The Hartree–Fock weight in 1,3,4-oxadiazole, from energy moments

1,3,4-Oxadiazole, C₂H₂N₂O, is the planar ring O–CH–N–N–CH, numbered 1 to 5 in that order. The ring atoms lie on a circle in the yz plane, with z pointing from its centre to O1 and numbers increasing from +z towards +y, and outside bonds are radial. Its bonds, and their symmetric copies, are O1–C2 = 1.34, C2–N3 = 1.30, N3–N4 = 1.38 and C–H = 1.09 Å. Ĥ is the Coulomb Hamiltonian of 6 π electrons (30 more are frozen) in 5 orbitals: π₁² π₂² π₃² of Hartree–Fock (RHF) in cc-pVDZ, and the 2 virtual π combinations closest to the STO-3G space. Its rounded integrals define a finite-basis problem, not the continuum one. Energies are in mEh, with totals counted from E(RHF) = −260.625 Eh. The Fock levels are π₁ −695 (54% on O1), π₂ −484 (33% each on N3 and N4), π₃ −391 (31% each on C2 and C5), π₄ 220 (33% each on C2 and C5) and π₅ 281 (31% each on N3 and N4). Percentages are uncertified weights of orbitals on atoms and, below, of vectors in excitations i → a of the RHF determinant (only the largest are listed).

ψ is the lowest of 28 ¹A₁ states (in C₂v), with energy E₀. Bound w = |⟨Φ|ψ⟩|², for the RHF determinant Φ, from its Lanczos coefficients a_k (diagonal) and b_k, which encode its energy moments, and a sharp floor under the second level. Bounds are rounded outwards. Widths are taken from the printed bounds; other table entries, intermediate steps and diagnostics use unrounded values.

As exceptions, (V/D)², the share of the variance and the share of the slack come from the printed numbers.

The second ¹A₁ level (34% π₂ → π₄), rounded down, is β = 286. A verified Cholesky factorization of Ĥ − β plus a rank-one term proves that only ψ lies below it (this step needs the whole matrix, and is not timed below). So w is Φ's whole weight below 286. These are the heaviest excitations in ψ, each with the norm V and mean energy D of its part of ĤΦ, and the first-order weight (V/D)² (all uncertified):
excitation | coupling V | energy D | (V/D)² | weight in ψ
π₂ π₃ → π₄ π₅ | 109 | 928 | 0.014 | 0.020
π₃² → π₄² | 79 | 686 | 0.013 | 0.014
π₃² → π₅² | 92 | 810 | 0.013 | 0.0089
π₁ π₃ → π₄ π₅ | 80 | 1114 | 0.0052 | 0.0088
π₂² → π₅² | 72 | 966 | 0.0056 | 0.0059

Their V² make up 76% of the variance, b₁² = 223.52². With a₁ = 0, Cantelli's inequality gives w ≥ 286²/(286² + 223.52²) ≈ 0.620. Next, a₂ = 904.96, so the Ritz values are 452.48 ∓ √(452.48² + 223.52²) = −52.20 and 957.16. As E₀ is below the first, averaging (Ĥ − 957.16)² in Φ gives w ≤ (223.52² + 957.16²)/1009.36² ≈ 0.949 (Gauss). For the other side, the pivots of the Lanczos matrix minus β start from d₁ = −286, with d₂ = 904.96 − 286 + 223.52²/286 = 793.6. Closing the chain with a* = β + b₂²/d₂ = 286 + 357.69²/793.6 = 447.2 makes β an eigenvalue, with the levels −68.8, 286 and 1135 (Gauss–Radau) and the lowest eigenvector (1, −0.3079, 0.2134). No spectrum with these moments has less weight below β (Chebyshev–Markov–Stieltjes), so w ≥ 1/(1 + 0.3079² + 0.2134²) ≈ 0.876.

Repeating this for 6 steps (0.2 ms to find a_k and b_k), the lowest levels also enclose E₀ (Lehmann, Ritz). The last column uses the uncertified w = 0.93314:
k | a_k | b_k | d_k | a* | E₀ ≥ | E₀ ≤ | w ≥ | w ≤ | width/(1 − w)
1 | 0 | 224 | −286 | 111 | −174.7 | 0 | 0.620 | 1 | 5.7
2 | 905 | 358 | 794 | 447 | −68.9 | −52.1 | 0.876 | 0.949 | 1.1
3 | 1564 | 576 | 1117 | 583 | −59.0 | −56.6 | 0.923 | 0.937 | 0.21
4 | 1610 | 649 | 1027 | 696 | −57.70 | −57.27 | 0.9312 | 0.9344 | 0.048
5 | 1499 | 485 | 802 | 579 | −57.496 | −57.431 | 0.93286 | 0.93344 | 0.0087
6 | 1030 | 375 | 452 | 597 | −57.4733 | −57.4633 | 0.93307 | 0.93320 | 0.0019

At k = 3, 72% of the slack is in the lower bound, whose spectrum puts 0.024 at 286. The true second level has 0.00027, and the heaviest excited levels have 0.011 at 612 (33% π₁ → π₄), 0.025 at 750 (21% π₂² → π₅²) and 0.0093 at 938 (33% π₂ π₃ → π₄ π₅), uncertified. Lowering β to 114 or 11 would leave w ≥ 0.897 or 0.761. Knowing E₀ = −57.47 would give Eckart's w ≥ 286/343.47 ≈ 0.832, and Gordon's w ≤ 1/(1 + (57.47/223.52)²) ≈ 0.938, and then [0.9242, 0.9341] at k = 2, [0.9318, 0.9334] at k = 3 and [0.93290, 0.93319] at k = 4.